Choosing moments to bound the energy of a C₁₂H₁₀ hydrocarbon with one square and one hexagon in the Hubbard model

The molecule is C₁₂H₁₀, with the SMILES C=CC(=C)c1cccc2c1C=C2. Its 12 carbons, numbered in that order, have one π orbital each, and the 13 bonds are 1–2–3–4, 5–6–…–12, 3–5, 5–10 and 9–12. The Hamiltonian is H = −t Σ hᵢⱼ + U Σ nᵢ↑nᵢ↓, where hᵢⱼ = Σσ (c†ᵢσ cⱼσ + h.c.) hops along a bond. Here t = 1 and U = 8, so energies are in units of t.

E₀ is the lowest energy of this finite lattice model with 12 π electrons. Which of 10 families of constraints raise a lower bound on it most?

Bounds are rounded outwards (lower ones down, upper ones up). Unless stated otherwise, gaps and percentages come from the printed numbers.

The Hückel levels are ±2.4381, ±1.8625, ±1.4357, ±1.0604, ±0.5826 and ±0.2483, so 12 free electrons close a shell below a gap of 0.4966, at a total of −15.26. With the interaction, the best determinant found, which breaks spin symmetry with |n↑ − n↓| up to 0.97, gives E₀ ≤ −3.166, and a Lanczos vector of spin 0 over 853,776 determinants gives E₀ ≤ −4.155. Their difference, 0.989, serves as the correlation energy.

A ground state makes the matrix ⟨A†B⟩ positive semidefinite for A, B in any list of operators, and has ⟨A†(Σnᵢ − 12)⟩ = 0, so the least ⟨H⟩ under these conditions is a lower bound. The first list has 1, cᵢσ, nᵢ, nᵢ↑nᵢ↓, cᵢ↑cᵢ↓, the spins Sᵢ and their adjoints. Averaging over spin rotations and particle–hole conjugation leaves 312 unknown moments, and the bound is −15.256, which up to rounding is no better than dropping the interaction. No state has the optimal moments found. They make atom 2 empty, single and double with probabilities p₀ = 0.000, p₁ = 1.000 and p₂ = 0.000, for which Cauchy–Schwarz limits √(⟨h₁₂⟩² + ⟨h₂₃⟩²) to √(8p₁)(√p₀ + √p₂) = 0.00, yet they have √(1.814² + 0.823²) = 1.99.

At atom 3 the equations of motion are
  [c₃↑, H] = −c₂↑ − c₄↑ − c₅↑ + 8n₃↓c₃↑,
  [n₃↓c₃↑, H] = 8n₃↓c₃↑ − (n₃↓c₂↑ − S⁻₃c₂↓ + c†₂↓c₃↑c₃↓) − (n₃↓c₄↑ − S⁻₃c₄↓ + c†₄↓c₃↑c₃↓) − (n₃↓c₅↑ − S⁻₃c₅↓ + c†₅↓c₃↑c₃↓).
They suggest some of these 10 candidates, each taken together with adjoints, spin-rotated images and i ↔ j:
- Hubbard operators: nᵢ↓cᵢ↑ on the 12 atoms
- spin-flip hops: c†ᵢ↑cⱼ↓ on the 13 bonds
- singlet pairs: cᵢ↑cⱼ↓ − cᵢ↓cⱼ↑ on the 13 bonds
- spin-dressed electrons: Sᶻᵢcⱼ↑ + S⁻ᵢcⱼ↓ on the 13 bonds
- charge-dressed electrons: nᵢcⱼ↑ on the 13 bonds
- electron triples: cᵢ↑cᵢ↓cⱼ↑ on the 13 bonds
- distant spin dressings: Sᶻᵢcₖ↑ + S⁻ᵢcₖ↓ on the 16 pairs i, k two bonds apart
- distant hops: c†ᵢσ cₖσ′ on the 16 pairs i, k two bonds apart
- three-site density matrices: ρ ⪰ 0 on the 18 connected triples
- stationarity conditions: ⟨[H, A†B]⟩ = 0, true of any eigenstate, for A and B of the form cᵢ↑ or nᵢ↓cᵢ↑

Each round tries every candidate left. The table gives the share of the remaining gap that it closes, and the best is kept. A row ends when its family is kept, and too large means over 3500 moments. We stop after six rounds. Figures for sets whose bounds aren't printed use unrounded values.

candidate | round 1 | round 2 | round 3 | round 4 | round 5 | round 6
Hubbard operators | 89%
spin-flip hops | 4% | 0% | 15% | 1% | 1% | 1%
singlet pairs | 66% | 0% | 0% | 0% | 0% | 0.1%
spin-dressed electrons | 0% | 56%
charge-dressed electrons | 79% | 18% | 3% | 3%
electron triples | 0% | 0% | 0% | 0% | 0% | 0%
distant spin dressings | 0% | 25% | 58%
distant hops | 0% | 0% | 40% | <0.1% | <0.1% | too large
three-site density matrices | 85% | 32% | 49% | 2% | 8%
stationarity conditions | 0% | 0% | 0.3% | 1% | 1% | 4%

round | added | moments | largest block | seconds for the kept set | E₀ ≥ | gap/correlation energy
1 | Hubbard operators | 408 | 24 | 0.1 | −5.422 | 128%
2 | spin-dressed electrons | 806 | 50 | 0.6 | −4.709 | 56%
3 | distant spin dressings | 1693 | 82 | 2.7 | −4.386 | 23%
4 | charge-dressed electrons | 2595 | 108 | 9.2 | −4.379 | 23%
5 | three-site density matrices | 2991 | 108 | 23 | −4.362 | 21%
6 | stationarity conditions | 3067 | 108 | 27 | −4.353 | 20%

The spin-dressed electrons work together with the Hubbard operators: they raise the bound by under 0.001 in round 1, but by 0.713 in round 2. Once the Hubbard operators are in, the gain from three-site density matrices falls from 9.479 to 0.400. Leaving one family out of the final set multiplies its gap by 3.8 (Hubbard operators), 2.7 (spin-dressed electrons), 1.27 (distant spin dressings), 1.10 (charge-dressed electrons), 1.12 (three-site density matrices) and 1.05 (stationarity conditions).

Here are some uncertified moments of the optima found, beside the trial state's. Spin correlations are left out where the energy needn't fix them yet.

moment | round 1 | round 2 | round 6 | trial state
⟨n₁↑n₁↓⟩ | 0.024 | 0.024 | 0.025 | 0.026
⟨n₂↑n₂↓⟩ | 0.042 | 0.040 | 0.037 | 0.037
⟨n₃↑n₃↓⟩ | 0.056 | 0.052 | 0.048 | 0.047
⟨n₄↑n₄↓⟩ | 0.021 | 0.023 | 0.024 | 0.025
⟨n₅↑n₅↓⟩ | 0.054 | 0.052 | 0.052 | 0.048
⟨h₁₂⟩ | 0.833 | 0.811 | 0.830 | 0.840
⟨h₂₃⟩ | 0.704 | 0.576 | 0.451 | 0.431
⟨h₃₄⟩ | 0.776 | 0.752 | 0.752 | 0.790
⟨h₃₅⟩ | 0.663 | 0.565 | 0.493 | 0.424
⟨h₅₆⟩ | 0.726 | 0.687 | 0.662 | 0.638
⟨S₁·S₂⟩ | – | −0.613 | −0.630 | −0.640
⟨S₂·S₃⟩ | – | −0.361 | −0.219 | −0.198
⟨S₃·S₄⟩ | – | −0.548 | −0.540 | −0.578
⟨S₃·S₅⟩ | – | −0.347 | −0.240 | −0.184

The mean occupations per one-electron orbital, each rounded on its own, are:

level | round 1 | round 2 | round 6 | trial state
−2.4381 | 1.773 | 1.681 | 1.643 | 1.632
−1.8625 | 1.681 | 1.607 | 1.565 | 1.543
−1.4357 | 1.583 | 1.538 | 1.520 | 1.487
−1.0604 | 1.468 | 1.457 | 1.449 | 1.410
−0.5826 | 1.280 | 1.304 | 1.312 | 1.312
−0.2483 | 1.123 | 1.128 | 1.146 | 1.133
0.2483 | 0.877 | 0.872 | 0.854 | 0.867
0.5826 | 0.720 | 0.696 | 0.688 | 0.688
1.0604 | 0.532 | 0.543 | 0.551 | 0.590
1.4357 | 0.417 | 0.462 | 0.480 | 0.513
1.8625 | 0.319 | 0.393 | 0.435 | 0.457
2.4381 | 0.227 | 0.319 | 0.357 | 0.368

With the multipliers checked in interval arithmetic, the families kept give −4.353 ≤ E₀ ≤ −4.155. For other values of U, here is the bracket with the first list and Hubbard operators, and the share of it that one more family closes.

U | 1 | 2 | 4 | 16
E₀ ≤ | −12.517 | −10.289 | −7.159 | −2.186
E₀ ≥ | −12.727 | −10.872 | −8.289 | −3.070
spin-flip hops | 0% | 0% | 0% | 0%
singlet pairs | 0% | 0% | 0% | 0%
spin-dressed electrons | 56% | 58% | 57% | 59%
charge-dressed electrons | 16% | 14% | 15% | 16%
electron triples | 0% | 0% | 0% | 0%
distant spin dressings | 48% | 43% | 35% | 14%
distant hops | 0% | 0% | 0% | 0%
three-site density matrices | 8% | 15% | 23% | 39%
stationarity conditions | 0% | 0% | 0% | 0%